OHe⁹⁺ at a bond length of 0.4, lowest π state: bounding the mean inverse distance from the nucleus of charge 2 from both sides by a moment bootstrap

An electron moves around two fixed nuclei on the z axis: A, of charge 8, at z = −0.2, and B, of charge 2, at z = 0.2. Its distances are a from A and b from B. E is the lowest level with angular momentum 1 about the z axis. In atomic units, without the constant Coulomb energy between A and B,
  H = −∇²/2 + V, with V = −8/a − 2/b.
Take it as known from a trial state that E ≤ −11.36079. The trial state's other means are not bounds, however. The task is to bound the mean inverse distance from the nucleus of charge 2 in the exact state, without a basis set.

The configurations are |a − b| ≤ 0.4 ≤ a + b. Let c = (a² + b² − 0.16)/(2ab), the cosine of the angle between the directions to A and B. The lowest state is unique and has no nodes beyond those that its symmetry forces, so it is χ times a function of a and b, where χ = x + iy. As ∇²χ = 0, ∇²(χf) = χΔf, where Δf = ∇²f + 2∇χ·∇f/χ. Then
  |∇a|² = 1, |∇b|² = 1, ∇a·∇b = c, Δa = 4/a, Δb = 4/b.
The quantity to bound is the mean of O = 1/b. In the trial state, which comes from a large variational calculation, this mean is about 1.789 (computed).

Let ψ be the lowest state, ⟨X⟩ the mean of X with weight |ψ|², and g = ∇ ln(ψ/χ). For any function f, ⟨f(H − E)⟩ = 0, which after integrating by parts reads
  ⟨f|g|²/2 + f(V − E) − Δf/4⟩ = 0.
For any vector field Y, integrating by parts gives
  ⟨Y·g + div Y/2⟩ = 0,
where div includes the weight |χ|², so that div(h∇v) = ∇h·∇v + hΔv. Here Y and ∇f must stay bounded near the charges, have no jumps, and grow at most like a power, so that no boundary term is left. The bootstrap keeps a few of these identities, forgets that they come from a wave function, and allows any probability distribution of the configuration and of g that satisfies them. The bound is the most extreme mean of any allowed distribution. An identity that this distribution already satisfies can't improve it alone. One that it violates may not either, if other distributions tie with it. To prove a bound, add the identities with multipliers, so that f and Y become sums. Completing the square in g gives
  ⟨f(V − E) − Δf/4 + div Y/2 − |Y|²/(2f)⟩ ≤ 0, provided that f ≥ 0.
As f ≥ 0, this stays true with E raised to −11.36079. Call the function in these brackets U. Then if O + U ≥ C everywhere, ⟨O⟩ ≥ C, and if O − U ≤ C everywhere, ⟨O⟩ ≤ C. “Proved” means that this was verified rigorously for all configurations by Bernstein subdivision. Proved bounds are rounded outwards. Limits are for ε → 0⁺, and a vanishing probability can still add to a mean that is large there. The distributions are rounded, so they meet even the kept identities only to within about 3% of their terms.

Each round scans a list of 26 simple identities (27 for the upper bound) for single additions, taking each f with its matching Y. It also looks for groups, by adding all the identities up to some degree and, if they gain, dropping the least useful in turn. It sets aside additions that gain too little, are numerically doubtful, or would bring more than 6 new identities or 14 in all. Of the rest it keeps the one with the largest estimate of ln(old gap/new gap)/(n + 1), even if another has a better bound. Here n is the number of identities added, and the gap is to the trial state's mean of O. Any other additions shown are picked afterwards, and only if their bounds are worse and don't nearly tie. The tests on the distributions also come afterwards, and play no part in the choice.

First the lower bound. Start with (1), (2) and (3):
  (1) f = 1: ⟨|g|²⟩/2 − 8⟨1/a⟩ − 2⟨1/b⟩ − E = 0.
  (2) Y = ∇a: ⟨∇a·g⟩ + 2⟨1/a⟩ = 0.
  (3) Y = ∇b: ⟨∇b·g⟩ + 2⟨1/b⟩ = 0.
With f = 0.5 and Y = 2∇a, ⟨O⟩ ≥ 1.68 is proved.
The allowed distribution with the smallest ⟨O⟩ is about this one (computed), which no wave function has:
  probability 0.52 at a = 1/ε, b = 1/ε + 0.4 (far away, on the axis, on the side of A), with g = −4∇a
  probability 0.48 at a = 0.5, b = 0.5 (in the midplane), with g = −4∇a
  probability ε at a = ε, b = 0.4 + ε (at A), with g = −4∇a
  probability 0.7ε at a = 0.4 + ε, b = ε (at B), with g = −4∇a

Round 1. Some of the candidate identities, tested on this distribution with E = −11.36079:
  (4) f = b²: ⟨b²|g|²⟩/2 − 5/2 − 8⟨b²/a⟩ − 2⟨b⟩ − E⟨b²⟩ = 0.
    Here the left side tends to +∞.
  (5) Y = b²∇a: ⟨b²∇a·g⟩ + 2⟨b²/a⟩ + ⟨bc⟩ = 0.
    Here the left side tends to −∞.
  (6) Y = b²∇b: ⟨b²∇b·g⟩ + 3⟨b⟩ = 0.
    Here the left side tends to −∞.
  (7) f = b: ⟨b|g|²⟩/2 − ⟨1/b⟩ − 2 − 8⟨b/a⟩ − E⟨b⟩ = 0.
    Here the left side tends to +∞.
  (8) Y = b∇a: ⟨b∇a·g⟩ + 2⟨b/a⟩ + ⟨c⟩/2 = 0.
    Here the left side tends to −∞.
  (9) Y = b∇b: ⟨b∇b·g⟩ + 5/2 = 0.
    Here the left side tends to −∞.
  (10) Y = a∇a: ⟨a∇a·g⟩ + 5/2 = 0.
    Here the left side tends to −∞.
  (11) f = a: ⟨a|g|²⟩/2 − ⟨1/a⟩ − 8 − 2⟨a/b⟩ − E⟨a⟩ = 0.
    Here the left side tends to +∞.
  (12) Y = a∇b: ⟨a∇b·g⟩ + 2⟨a/b⟩ + ⟨c⟩/2 = 0.
    Here the left side tends to −∞.
Adding identities to those kept so far would give (computed):
  (4), (5) and (6): no gain (meaning under about 1% of what is left to gain)
  (7), (8), (9), (10) and (11): ⟨O⟩ ≥ 1.769
  (10), (11) and (12): ⟨O⟩ ≥ 1.685
Keep (7), (8), (9), (10) and (11). Leaving one of them out would give, for example (computed):
  (7), (8), (9) and (10) alone: ⟨O⟩ ≥ 1.755
  (7), (8), (9) and (11) alone: ⟨O⟩ ≥ 1.751
With f = 0.5792 − 0.136a + 0.64b and Y = (2.114 − 0.7a + 2.9b)∇a + (0.46 + 0.2b)∇b, ⟨O⟩ ≥ 1.767 is proved.
The allowed distribution with the smallest ⟨O⟩ is about this one (computed), which no wave function has:
  probability 0.575 at a = 0.44, b = 0.47 (on the side of A), with g = −3.86∇a − 0.68∇b
  probability 0.21 at a = 0.59, b = 0.99 (on the axis, on the side of A), with g = −4.04∇a − 0.58∇b
  probability 0.12 at a = 1.1, b = 0.7 (on the axis, on the side of B), with g = −3.84∇a − 0.68∇b
  probability 0.057 at a = 0.5, b = 0.9 (on the axis, on the side of A), with g = −4.02∇a − 0.59∇b
  probability 0.023 at a = 0.29, b = 0.42 (on the side of A), with g = −3.87∇a − 0.67∇b
  probability 0.015 at a = 0.07, b = 0.34 (on the side of A), with g = −3.88∇a − 0.67∇b
  probability 0.02ε at a = 1/ε, b = 1/ε + 0.4 (far away, on the axis, on the side of A), with g = −4.37∇a − 0.4∇b

Round 2. Some of the candidate identities, tested on this distribution with E = −11.36079:
  (4) as above.
    Here the left side tends to +∞.
  (5) as above.
    Here the left side tends to −∞.
  (6) as above.
    Here the left side tends to −∞.
  (12) as above.
    Here the left side is −2.18 + 1.81 + 0.37 ≈ 0.00.
Adding identities to those kept so far would give (computed):
  (12): no gain
  (4), (5) and (6): ⟨O⟩ ≥ 1.7844
Keep (4), (5) and (6). Leaving one of them out would give, for example (computed):
  (4) and (5) alone: ⟨O⟩ ≥ 1.7815
  (4) and (6) alone: ⟨O⟩ ≥ 1.7716
With f = 0.50541 − 0.031a + 0.5236b + 0.1134b² and Y = (1.945 − 0.26a + 2.15b + 0.7b²)∇a + (0.276 + 0.56b − 0.16b²)∇b, ⟨O⟩ ≥ 1.7842 is proved.
The allowed distribution with the smallest ⟨O⟩ is about this one (computed), which no wave function has:
  probability 0.466 at a = 0.74, b = 0.88 (on the side of A), with g = −4.06∇a − 0.63∇b
  probability 0.43 at a = 0.43, b = 0.41 (on the side of B), with g = −3.9∇a − 0.66∇b
  probability 0.083 at a = 0.16, b = 0.56 (on the axis, on the side of A), with g = −4.01∇a − 0.65∇b
  probability 0.011 at a = 0.2, b = 0.2 (between A and B, in the midplane), with g = −3.86∇a − 0.63∇b
  probability 0.01 at a = 1.5, b = 1.6 (on the side of A), with g = −4.28∇a − 0.48∇b

Round 3. Some of the candidate identities, tested on this distribution with E = −11.36079:
  (12) as above.
    Here the left side is −2.11 + 1.77 + 0.37 ≈ 0.03.
  (13) Y = a²∇b: ⟨a²∇b·g⟩ + 2⟨a²/b⟩ + ⟨ac⟩ = 0.
    Here the left side is −1.42 + 1.01 + 0.43 ≈ 0.02.
  (14) Y = ab∇b: ⟨ab∇b·g⟩ + 5⟨a⟩/2 + ⟨bc⟩/2 = 0.
    Here the left side is −1.65 + 1.40 + 0.26 ≈ 0.01.
  (15) f = a²: ⟨a²|g|²⟩/2 − 5/2 − 2⟨a²/b⟩ − 8⟨a⟩ − E⟨a²⟩ = 0.
    Here the left side is 3.75 − 2.50 − 1.01 − 4.48 + 4.09 ≈ −0.15.
  (16) Y = a²∇a: ⟨a²∇a·g⟩ + 3⟨a⟩ = 0.
    Here the left side is −1.64 + 1.68 ≈ 0.04.
Adding identities to those kept so far would give (computed):
  (12): ⟨O⟩ ≥ 1.78532
  (13): ⟨O⟩ ≥ 1.78466
  (14): ⟨O⟩ ≥ 1.78503
  (13), (15) and (16): ⟨O⟩ ≥ 1.78526
Keep (12). With f = 0.51801 − 0.014a + 0.536b + 0.0886b² and Y = (2.0002 − 0.2a + 2.21b + 0.6b²)∇a + (0.289 + 0.022a + 0.54b − 0.18b²)∇b, ⟨O⟩ ≥ 1.7851 is proved.
One more round was tried, but did not end in a better proved bound.

Now the upper bound. Start with (1), (2) and (3).
With f = 0.3 and Y = 1.2∇a + 0.8∇b, ⟨O⟩ ≤ 3.26 is proved.
The allowed distribution with the largest ⟨O⟩ is about this one (computed), which no wave function has:
  probability 1 at a = 1, b = 1.4 (on the axis, on the side of A), with g = −4∇a − 2.67∇b
  probability 2.5ε at a = 0.4 + ε, b = ε (at B), with g = −4∇a − 2.67∇b
  probability 2.3ε at a = ε, b = 0.4 + ε (at A), with g = −4∇a − 2.67∇b

Round 1. Some of the candidate identities, tested on this distribution with E = −11.36079:
  (7) as above.
    Here the left side is 31.1 − 3.2 − 2.0 − 18.6 + 15.9 ≈ 23.2.
  (8) as above.
    Here the left side is −9.34 + 4.64 + 0.50 ≈ −4.20.
  (9) as above.
    Here the left side is −9.34 + 2.50 ≈ −6.84.
  (11) as above.
    Here the left side is 22.2 − 3.3 − 8.0 − 3.4 + 11.4 ≈ 18.9.
  (10) as above.
    Here the left side is −6.67 + 2.50 ≈ −4.17.
  (12) as above.
    Here the left side is −6.67 + 3.43 + 0.50 ≈ −2.74.
  (17) f = ab: ⟨ab|g|²⟩/2 − ⟨a/b⟩ − ⟨b/a⟩ − 2⟨a⟩ − 8⟨b⟩ − ⟨c⟩/2 − E⟨ab⟩ = 0.
    Here the left side is 31.1 − 1.7 − 2.3 − 2.0 − 11.2 − 0.5 + 15.9 ≈ 29.3.
  (18) Y = ab∇a: ⟨ab∇a·g⟩ + 5⟨b⟩/2 + ⟨ac⟩/2 = 0.
    Here the left side is −9.34 + 3.50 + 0.50 ≈ −5.34.
  (14) as above.
    Here the left side is −9.34 + 2.50 + 0.70 ≈ −6.14.
Adding identities to those kept so far would give (computed):
  (10), (11) and (12): ⟨O⟩ ≤ 2.85
  (14), (17) and (18): no gain
  (7), (8), (9) and (10): ⟨O⟩ ≤ 2.06
Keep (7), (8), (9) and (10). Leaving one of them out would give, for example (computed):
  (7), (8) and (9) alone: ⟨O⟩ ≤ 2.86
  (7), (8) and (10) alone: ⟨O⟩ ≤ 2.46
With f = 0.506 + 0.002b and Y = (1.43 − 0.6a + 1.5b)∇a + (1.19 − 0.9b)∇b, ⟨O⟩ ≤ 2.07 is proved.
The allowed distribution with the largest ⟨O⟩ is about this one (computed), which no wave function has:
  probability 0.829 at a = 0.41, b = 0.54 (on the side of A), with g = −3.93∇a − 1.39∇b
  probability 0.13 at a = 0.66, b = 0.26 (on the axis, on the side of B), with g = −2.81∇a − 1.89∇b
  probability 0.041 at a = 2.2, b = 2.6 (on the axis, on the side of A), with g = −7.84∇a + 2.2∇b
  probability 0.16ε at a = ε, b = 0.4 + ε (at A), with g = −4.01∇a − 1.64∇b
  probability 0.0033ε at a = 1/ε + 0.4, b = 1/ε (far away, on the axis, on the side of B), with g = −450∇a + 450∇b

Round 2. Some of the candidate identities, tested on this distribution with E = −11.36079:
  (12) as above.
    Here the left side is −2.29 + 1.99 + 0.37 ≈ 0.07.
  (4) as above.
    Here the left side tends to +∞.
  (5) as above.
    Here the left side is −2.78 + 1.52 + 0.45 ≈ −0.81.
  (15) as above.
    Here the left side tends to +∞.
  (16) as above.
    Here the left side is −2.06 + 1.56 ≈ −0.50.
  (13) as above.
    Here the left side is −1.95 + 1.11 + 0.41 ≈ −0.43.
  (17) as above.
    Here the left side tends to +∞.
  (18) as above.
    Here the left side is −2.32 + 1.48 + 0.20 ≈ −0.64.
  (14) as above.
    Here the left side is −2.17 + 1.30 + 0.22 ≈ −0.65.
  (6) as above.
    Here the left side is −2.58 + 1.77 ≈ −0.81.
  (11) as above.
    Here the left side is 6.59 − 2.40 − 8.00 − 1.99 + 5.90 ≈ 0.10.
Adding identities to those kept so far would give (computed):
  (12): ⟨O⟩ ≤ 2.040
  (13), (15) and (16): ⟨O⟩ ≤ 1.988
  (14), (17) and (18): ⟨O⟩ ≤ 2.014
  (4), (5) and (6): ⟨O⟩ ≤ 1.972
  (11) and (12): ⟨O⟩ ≤ 2.038
Keep (4), (5) and (6). Leaving one of them out would give, for example (computed):
  (4) and (5) alone: ⟨O⟩ ≤ 1.982
With f = 0.718 − 0.584b + 0.14b² and Y = (2.05 − 0.7a + 0.03b − 0.1b²)∇a + (1.12 − 1.5b + 0.4b²)∇b, ⟨O⟩ ≤ 1.978 is proved.
The allowed distribution with the largest ⟨O⟩ is about this one (computed), which no wave function has:
  probability 0.583 at a = 0.46, b = 0.54 (on the side of A), with g = −3.87∇a − 0.96∇b
  probability 0.25 at a = 0.65, b = 0.94 (on the side of A), with g = −5.24∇a − 0.22∇b
  probability 0.14 at a = 0.65, b = 0.25 (on the axis, on the side of B), with g = −2.75∇a − 1.33∇b
  probability 0.027 at a = 0.055, b = 0.345 (between A and B, on the side of A), with g = −3.77∇a − 1.22∇b

Round 3. Some of the candidate identities, tested on this distribution with E = −11.36079:
  (12) as above.
    Here the left side is −2.18 + 2.08 + 0.38 ≈ 0.28.
Adding identities to those kept so far would give (computed):
  (12): ⟨O⟩ ≤ 1.873
Keep (12). With f = 0.881 − 0.854b + 0.22b² and Y = (2.964 − 0.6a − 1.5b − 0.08b²)∇a + (0.81 + 0.66a − 1.7b + 0.7b²)∇b, ⟨O⟩ ≤ 1.877 is proved.
The allowed distribution with the largest ⟨O⟩ is about this one (computed), which no wave function has:
  probability 0.438 at a = 0.29, b = 0.44 (on the side of A), with g = −3.86∇a − 0.71∇b
  probability 0.41 at a = 0.67, b = 0.88 (on the side of A), with g = −3.94∇a − 0.99∇b
  probability 0.1 at a = 0.68, b = 0.28 (on the axis, on the side of B), with g = −3.23∇a − 1.27∇b
  probability 0.052 at a = 1.15, b = 0.75 (on the axis, on the side of B), with g = −3.03∇a − 1.89∇b

Round 4. Some of the candidate identities, tested on this distribution with E = −11.36079:
  (11) as above.
    Here the left side is 5.78 − 2.31 − 8.00 − 1.85 + 6.02 ≈ −0.36.
  (18) as above.
    Here the left side is −1.71 + 1.55 + 0.22 ≈ 0.06.
  (17) as above.
    Here the left side is 4.08 − 0.92 − 1.28 − 1.06 − 4.96 − 0.36 + 4.11 ≈ −0.39.
  (14) as above.
    Here the left side is −1.54 + 1.32 + 0.24 ≈ 0.02.
Adding identities to those kept so far would give (computed):
  (11): ⟨O⟩ ≤ 1.863
  (18): ⟨O⟩ ≤ 1.862
  (14), (17) and (18): ⟨O⟩ ≤ 1.835
Keep (14), (17) and (18). Leaving one of them out would give, for example (computed):
  (14) and (17) alone: ⟨O⟩ ≤ 1.849
  (17) and (18) alone: ⟨O⟩ ≤ 1.862
With f = 0.9762 − 0.79b + 0.15ab + 0.04b² and Y = (3.6 − 1.35a − 1.94b + 2ab − 0.4b²)∇a + (0.594 + 1.4a − b − 1.7ab + 0.6b²)∇b, ⟨O⟩ ≤ 1.838 is proved.

Together, 1.7851 ≤ ⟨O⟩ ≤ 1.838.